An infinite chain with unequal bonds of BaTe, with a cell of 13.7 bohr and model ions

The chain runs along x with period a = 13.7 bohr, and each cell holds Ba at (0, 0, 0) and Te at (0.4, 0, 0), given as (x/a, y, z) with y and z in bohr. The atoms are clamped model ions, with Z = 2, r_c = 2.25 for Ba, and Z = 6, r_c = 1 for Te. They repel as point charges, and attract an electron by −Z[erf(2r/r_c + 2) + erf(2r/r_c − 2)]/2r. Electrons, N = 8 per cell, move in all of three-dimensional space with kinetic energy p²/2 and repulsion 1/r (atomic units). Bound the ground-state energy per cell, e, in the limit of long periodic supercells. Then do the same for a second geometry (zigzag chain), with N = 8. That chain runs along x with period a = 10.4 bohr, and each cell holds Ba at (0, 1.55, 0) and Te at (1/2, −1.55, 0), given as (x/a, y, z) with y and z in bohr.

Bounds are rounded outwards (lower ones down, upper ones up). Gaps, percentages and bounds on energy differences come from the printed numbers.

From below. Replace the repulsion by erf(r/s)/r with s = 2.1, which is smaller and has a positive Fourier transform. Its energy then lies above its tangent at any reference charge (Onsager). Neutralize each ion by Gaussian clouds ∝ exp(−r²/w²), with the charges Ba 2 (w = 4.3); Te 6 (w = 1.6). The electrons become independent, and a cloud of charge q adds q erf(r/√(w² + s²))/r to its ion's potential, which makes it short-ranged:

r | 0.6 | 1 | 3 | 4 | 6
Ba | 0.41 | 0.35 | −0.13 | −0.11 | −0.025
Te | 1.2 | −0.55 | −0.22 | −0.048 | −0.0013

The constants per cell are −N/(s√π) = −2.149 for the electrons' self-energy, −6.930 for the clouds', and 0.305 from the leftover repulsions Σqq′ erfc(d/√(w² + w′² + s²))/d between sites at distance d. They come from these pairs, at unrounded d:

pair | d | number per cell | energy
Ba–Te | 5.480 | 1 | 0.273
Ba–Te | 8.220 | 1 | 0.031
others | – | – | 0.0008

Neumann walls can only lower the levels, so cut space at a centred tube of cross-section 11 × 11. Outside it the potential exceeds −0.042, so nothing there lies below the Fermi level, −0.172. Each screened ion's potential is negative from the walls on, so adding its mirror images lowers the potential inside and makes it periodic. Those bands are certified with 3366 cosine and plane waves, where a Schur complement for the others costs 0.0036, and on 14 k-points, where concavity in k costs 0.0011. With both allowances they sum to at least −2.078, and the occupied ones, with all but the farthest waves' part of that complement, are:

band | parity | near k = 0 | sampled range | electrons | energy
1 | even in y, even in z | −0.506 | −0.506 to −0.505 | 2 | −1.011
2 | even in y, even in z | −0.188 | −0.189 to −0.188 | 2 | −0.377
3 | even in y, odd in z | −0.172 | about −0.172 | 2 | −0.344
4 | odd in y, even in z | −0.172 | about −0.172 | 2 | −0.344
The energies total −2.076. Concavity, the farthest waves and rounding take off another 0.002.

From above. Take Bloch orbitals that vanish on the walls (2817 waves, periodic parts frozen around each of 5 k-points). Confining the electric field to the tube can only raise its energy (Thomson), which bounds the electrostatics by an Ewald sum over mirror images, whose cores only repel. The freezing damps exchange at separation r by no more than a factor 1 − (r/37)², and what lies beyond is negative and dropped.

trial state | kinetic | ions and Hartree ≤ | exchange ≤ | e ≤ | time
unpolarized | 2.835 | −9.542 | −2.017 | −8.72 | 5 s

The lower bound depends on the clouds as follows, each with its own s. The sums list the three constants in the order above, and gaps are relative to the trial state's exchange energy.

clouds | s | constants + bands | e ≥ | gap to −8.72, over 2.017 | time
points (w = 0) | 2.7 | −1.672 − 8.358 + 0.009 − 1.909 | −11.93 | 159% | 9 s
Ba 2 (w = 4.3); Te 6 (w = 1.6) | 2.1 | −2.149 − 6.930 + 0.305 − 2.078 | −10.86 | 106% | 8 s

At fixed clouds, s trades two losses, measured here in the best trial state: the dropped repulsion erfc(r/s)/r, mirror images included, and the energy of the density's fluctuations about its mean.

s | dropped repulsion | fluctuations | constants + bands | e ≥
0.95 | 0.240 | 2.93 | −4.751 − 8.643 + 0.234 − 0.330 | −13.49
1.5 | 0.589 | 1.40 | −3.009 − 7.842 + 0.261 − 0.685 | −11.28
2.1 | 1.10 | 0.751 | −2.149 − 6.930 + 0.305 − 2.078 | −10.86
2.6 | 1.57 | 0.490 | −1.736 − 6.234 + 0.351 − 3.660 | −11.28
3.2 | 2.16 | 0.316 | −1.410 − 5.511 + 0.420 − 5.491 | −12.00

The walls can also be moved in. The spreads are the electrons' uncertified rms y and z.

tube | potential outside ≥ | e ≥ (Neumann) | spread | e ≤ (Dirichlet) | spread
7 × 7 | −0.28 | −11.53 | some at the floor | −7.97 | 1.30, 1.30
9 × 9 | −0.11 | −10.94 | 1.56, 1.56 | −8.56 | 1.48, 1.48
11 × 11 | −0.042 | −10.86 | 1.52, 1.52 | −8.72 | 1.59, 1.59

So −10.86 ≤ e ≤ −8.72, a gap of 0.268 per electron. Per cell it is 106% of the trial exchange energy and 25% of the upper bound's size. Narrowing the tube to 7 × 7 costs 0.67 below and 0.75 above, and there the proved floor outside, which is not sharp, limits the Fermi level. At s = 2.1 the two losses make up 51.4% and 35.1% of the gap, and the band sum's allowances 0.2%, which leaves 13.3% for the rest.

The second chain. With s = 2.1 and the clouds Ba 1.1 (w = 4.2) + 0.9 (w = 4.3); Te 6 (w = 1.6), the pair terms include 0.344 from 2 Ba–Te at 6.054 and 0.008 from 1 Ba–Ba at 10.40. In a tube of 14 × 11, the floor outside is −0.041 and the bands fill to −0.176:

band | parity | near k = 0 | sampled range | electrons | energy
1 | even in z | −0.514 | −0.514 to −0.513 | 2 | −1.027
2 | even in z | −0.194 | −0.205 to −0.194 | 2 | −0.399
3 | even in z | −0.184 | −0.184 to −0.182 | 2 | −0.366
4 | odd in z | −0.179 | −0.179 to −0.176 | 2 | −0.355
The energies total −2.147. Concavity, the farthest waves and rounding take off another 0.003.

trial state | kinetic | ions and Hartree ≤ | exchange ≤ | e ≤ | time
unpolarized | 2.776 | −9.559 | −1.984 | −8.76 | 4 s

clouds | s | constants + bands | e ≥ | gap to −8.76, over 1.984 | time
points (w = 0) | 2.7 | −1.672 − 8.358 + 0.006 − 1.915 | −11.94 | 160% | 8 s
Ba 2 (w = 4.3); Te 6 (w = 1.6) | 2.1 | −2.149 − 6.930 + 0.364 − 2.166 | −10.89 | 107% | 8 s
Ba 1.1 (w = 4.2) + 0.9 (w = 4.3); Te 6 (w = 1.6) | 2.1 | −2.149 − 6.934 + 0.352 − 2.150 | −10.89 | 107% | 8 s

s | dropped repulsion | fluctuations | constants + bands | e ≥
0.95 | 0.233 | 2.96 | −4.751 − 8.648 + 0.263 − 0.336 | −13.48
1.5 | 0.571 | 1.42 | −3.009 − 7.846 + 0.297 − 0.701 | −11.26
2.1 | 1.07 | 0.768 | −2.149 − 6.934 + 0.352 − 2.150 | −10.89
2.6 | 1.53 | 0.503 | −1.736 − 6.238 + 0.412 − 3.749 | −11.32
3.2 | 2.10 | 0.326 | −1.410 − 5.514 + 0.500 − 5.600 | −12.03

tube | potential outside ≥ | e ≥ (Neumann) | spread | e ≤ (Dirichlet) | spread
10 × 7 | −0.28 | −11.47 | some at the floor | −8.29 | 1.96, 1.31
12 × 9 | −0.11 | −10.94 | 2.10, 1.54 | −8.66 | 2.08, 1.49
14 × 11 | −0.041 | −10.89 | 2.07, 1.50 | −8.76 | 2.14, 1.59

So −10.89 ≤ e ≤ −8.76, a gap of 0.266 per electron. Per formula unit, the second energy minus the first lies between −2.17 and 2.10, though the upper bounds alone differ by −0.04.